Sharing out the kinetic energy in H₇⁶⁺ as a piece of the square lattice

Nuclei 1–7, each of charge 1, are fixed in the xy plane at (0,0), (0,1), (1,1), (1,2), (2,2), (3,2) and (3,3), in units of 0.6. An electron in ℝ³, at distances r₁, …, r₇ from them, has H = −½Δ − 1/r₁ − … − 1/r₇ in atomic units. How well do fragments of fewer than 7 nuclei bound its ground energy E from below?

Bounds are rounded outwards (lower ones down, upper ones up). Gaps, and the percentages of them closed, come from the printed bounds.

The point group is Cs, and no two sites are equivalent. The distances are
site | to 1 | to 2 | to 3 | to 4 | to 5 | to 6 | to 7
1 | 0 | 0.6 | 0.849 | 1.34 | 1.70 | 2.16 | 2.55
2 | 0.6 | 0 | 0.6 | 0.849 | 1.34 | 1.90 | 2.16
3 | 0.849 | 0.6 | 0 | 0.6 | 0.849 | 1.34 | 1.70
4 | 1.34 | 0.849 | 0.6 | 0 | 0.6 | 1.2 | 1.34
5 | 1.70 | 1.34 | 0.849 | 0.6 | 0 | 0.6 | 0.849
6 | 2.16 | 1.90 | 1.34 | 1.2 | 0.6 | 0 | 0.6
7 | 2.55 | 2.16 | 1.70 | 1.34 | 0.849 | 0.6 | 0

If H is an average of Hamiltonians with charges on fewer sites, E is at least the average of their ground energies, since H's ground state is a trial state for each of these fragments. Single atoms do best with charge 7 each and the weights 1/7, 1/7, 1/7, 1/7, 1/7, 1/7 and 1/7, which gives E ≥ −24.5. For more sites, a search with linear programs picks weights, and charges in steps of 0.5. Beyond pairs it skips some sets of sites, favouring the most spread out. Pairs are certified in spheroidal coordinates, larger fragments by Birman–Schwinger.

With nearest-neighbour pairs:
−½Δ − 4/r₁ − 3/r₂ (sites 0.6 apart) ≥ −13.57, weight 1/4
−½Δ − 3/r₂ − 4/r₃ (sites 0.6 apart) ≥ −13.57, weight 1/12
−½Δ − 4/r₃ − 3/r₄ (sites 0.6 apart) ≥ −13.57, weight 1/6
−½Δ − 3/r₄ − 4/r₅ (sites 0.6 apart) ≥ −13.57, weight 1/6
−½Δ − 4/r₅ − 3/r₆ (sites 0.6 apart) ≥ −13.57, weight 1/12
−½Δ − 3/r₆ − 4/r₇ (sites 0.6 apart) ≥ −13.57, weight 1/4
The charges add up: (1/4)(4) = 1 on {1}; (1/4)(3) + (1/12)(3) = 1 on {2}; (1/12)(4) + (1/6)(4) = 1 on {3}; (1/6)(3) + (1/6)(3) = 1 on {4}; (1/6)(4) + (1/12)(4) = 1 on {5}; (1/12)(3) + (1/4)(3) = 1 on {6}; (1/4)(4) = 1 on {7}. So E ≥ −(1/4)(13.57) − (1/12)(13.57) − (1/6)(13.57) − (1/6)(13.57) − (1/12)(13.57) − (1/4)(13.57) ≥ −13.57.

With all pairs:
−½Δ − 3.5/r₁ − 3.5/r₄ (sites 1.34 apart) ≥ −9.11, weight 1/7
−½Δ − 3.5/r₁ − 3.5/r₅ (sites 1.70 apart) ≥ −8.35, weight 1/7
−½Δ − 3.5/r₂ − 3.5/r₅ (sites 1.34 apart) ≥ −9.11, weight 1/7
−½Δ − 3.5/r₂ − 3.5/r₆ (sites 1.90 apart) ≥ −8.07, weight 1/7
−½Δ − 3.5/r₃ − 3.5/r₇ (sites 1.70 apart) ≥ −8.35, weight 2/7
−½Δ − 3.5/r₄ − 3.5/r₆ (sites 1.2 apart) ≥ −9.55, weight 1/7
The charges add up: (1/7)(3.5) + (1/7)(3.5) = 1 on {1}; (1/7)(3.5) + (1/7)(3.5) = 1 on {2}; (2/7)(3.5) = 1 on {3}; (1/7)(3.5) + (1/7)(3.5) = 1 on {4}; (1/7)(3.5) + (1/7)(3.5) = 1 on {5}; (1/7)(3.5) + (1/7)(3.5) = 1 on {6}; (2/7)(3.5) = 1 on {7}. So E ≥ −(1/7)(9.11) − (1/7)(8.35) − (1/7)(9.11) − (1/7)(8.07) − (2/7)(8.35) − (1/7)(9.55) ≥ −8.70.

With triples:
−½Δ − 0.5/r₁ − 3/r₃ − 2.5/r₆ (sites 0.849, 2.16, 1.34 apart) ≥ −7.04, weight 1/18
−½Δ − 2/r₁ − 2.5/r₄ − 2/r₆ (sites 1.34, 2.16, 1.2 apart) ≥ −6.44, weight 1/18
−½Δ − 2.5/r₁ − 2.5/r₄ − 2/r₆ ≥ −6.88, weight 11/126
−½Δ − 2.5/r₁ − 2.5/r₄ − 2.5/r₆ ≥ −7.38, weight 2/21
−½Δ − 3/r₁ − 3/r₄ − 2.5/r₆ ≥ −9.04, weight 17/126
−½Δ − 3/r₂ − 3/r₅ − 0.5/r₇ (sites 1.34, 2.16, 0.849 apart) ≥ −7.58, weight 1/3
−½Δ − 3.5/r₃ − 3.5/r₇ (sites 1.70 apart) ≥ −8.35, weight 5/21
The charges add up: (1/18)(0.5) + (1/18)(2) + (11/126)(2.5) + (2/21)(2.5) + (17/126)(3) = 1 on {1}; (1/3)(3) = 1 on {2}; (1/18)(3) + (5/21)(3.5) = 1 on {3}; (1/18)(2.5) + (11/126)(2.5) + (2/21)(2.5) + (17/126)(3) = 1 on {4}; (1/3)(3) = 1 on {5}; (1/18)(2.5) + (1/18)(2) + (11/126)(2) + (2/21)(2.5) + (17/126)(2.5) = 1 on {6}; (1/3)(0.5) + (5/21)(3.5) = 1 on {7}. So E ≥ −(1/18)(7.04) − (1/18)(6.44) − (11/126)(6.88) − (2/21)(7.38) − (17/126)(9.04) − (1/3)(7.58) − (5/21)(8.35) ≥ −7.79.

With quadruples:
−½Δ − 0.5/r₁ − 2.5/r₂ − 2.5/r₅ − 1/r₇ (sites 0.6, 1.70, 2.55, 1.34, 2.16, 0.849 apart) ≥ −6.70, weight 2/17
−½Δ − 0.5/r₁ − 2/r₃ − 2.5/r₄ − 3/r₇ (sites 0.849, 1.34, 2.55, 0.6, 1.70, 1.34 apart) ≥ −9.24, weight 25/323
−½Δ − 1.5/r₁ − 2/r₃ − 2/r₄ − 2.5/r₇ ≥ −8.58, weight 49/323
−½Δ − 0.5/r₁ − 2.5/r₃ − 2/r₆ − 1/r₇ (sites 0.849, 2.16, 2.55, 1.34, 1.70, 0.6 apart) ≥ −6.05, weight 29/323
−½Δ − 1/r₁ − 2.5/r₃ − 2.5/r₆ − 0.5/r₇ ≥ −6.70, weight 41/323
−½Δ − 2.5/r₁ − 2.5/r₄ − 2.5/r₆ (sites 1.34, 2.16, 1.2 apart) ≥ −7.38, weight 65/323
−½Δ − 3/r₂ − 3/r₅ − 0.5/r₇ (sites 1.34, 2.16, 0.849 apart) ≥ −7.58, weight 4/17
The charges add up: (2/17)(0.5) + (25/323)(0.5) + (49/323)(1.5) + (29/323)(0.5) + (41/323)(1) + (65/323)(2.5) = 1 on {1}; (2/17)(2.5) + (4/17)(3) = 1 on {2}; (25/323)(2) + (49/323)(2) + (29/323)(2.5) + (41/323)(2.5) = 1 on {3}; (25/323)(2.5) + (49/323)(2) + (65/323)(2.5) = 1 on {4}; (2/17)(2.5) + (4/17)(3) = 1 on {5}; (29/323)(2) + (41/323)(2.5) + (65/323)(2.5) = 1 on {6}; (2/17)(1) + (25/323)(3) + (49/323)(2.5) + (29/323)(1) + (41/323)(0.5) + (4/17)(0.5) = 1 on {7}. So E ≥ −(2/17)(6.70) − (25/323)(9.24) − (49/323)(8.58) − (29/323)(6.05) − (41/323)(6.70) − (65/323)(7.38) − (4/17)(7.58) ≥ −7.47.

All 7 nuclei together, with 9 Sturmian shells each, give −6.781 ≤ E ≤ −6.769 in 1.8 s. Gaps are measured from −6.769.
fragments | site sets tried | lower | gap/(−E) | previous gap closed | added time
atoms | 7 | −24.5 | 262% | – | –
nearest-neighbour pairs | 6 | −13.57 | 100% | 62% | 0.6 s
all pairs | 21 | −8.70 | 29% | 72% | 0.6 s
triples | 11 | −7.79 | 15% | 47% | 15 s
quadruples | 8 | −7.47 | 10% | 31% | 31 s

By weight, the chosen pairs are 1.55 apart, against 1.23 over all 21 pairs. Searching again without one pair takes −8.70 to −8.90 for {1,4}, −8.90 for {2,5}, −8.82 for {3,7}, −8.77 for {1,5}, −8.77 for {2,6} and −8.75 for {4,6}. The pair bound lets each fragment choose its own state, with these uncertified moments:
state | ⟨−½Δ⟩ | ⟨1/r⟩ at 1 | ⟨1/r⟩ at 2 | ⟨1/r⟩ at 3 | ⟨1/r⟩ at 4 | ⟨1/r⟩ at 5 | ⟨1/r⟩ at 6 | ⟨1/r⟩ at 7
{1,4}, charges 3.5, 3.5 | 5.37 | 2.07 | – | – | 2.07 | – | – | –
{1,5}, charges 3.5, 3.5 | 5.61 | 1.99 | – | – | – | 1.99 | – | –
{2,5}, charges 3.5, 3.5 | 5.37 | – | 2.07 | – | – | 2.07 | – | –
{2,6}, charges 3.5, 3.5 | 5.76 | – | 1.97 | – | – | – | 1.97 | –
{3,7}, charges 3.5, 3.5 | 5.61 | – | – | 1.99 | – | – | – | 1.99
{4,6}, charges 3.5, 3.5 | 5.35 | – | – | – | 2.13 | – | 2.13 | –
all 7 | 2.2 | 0.891 | 1.23 | 1.67 | 1.69 | 1.58 | 1.04 | 0.830
On average they pay 5.53 of kinetic energy for 14.2 of attraction, where the real state pays 2.2 for 9.0.

The nuclei repel by at least 21.55, so the −13.57 from nearest-neighbour pairs, unlike the atoms' bound, puts this geometry above −0.5, the energy of hydrogen and 6 distant bare nuclei.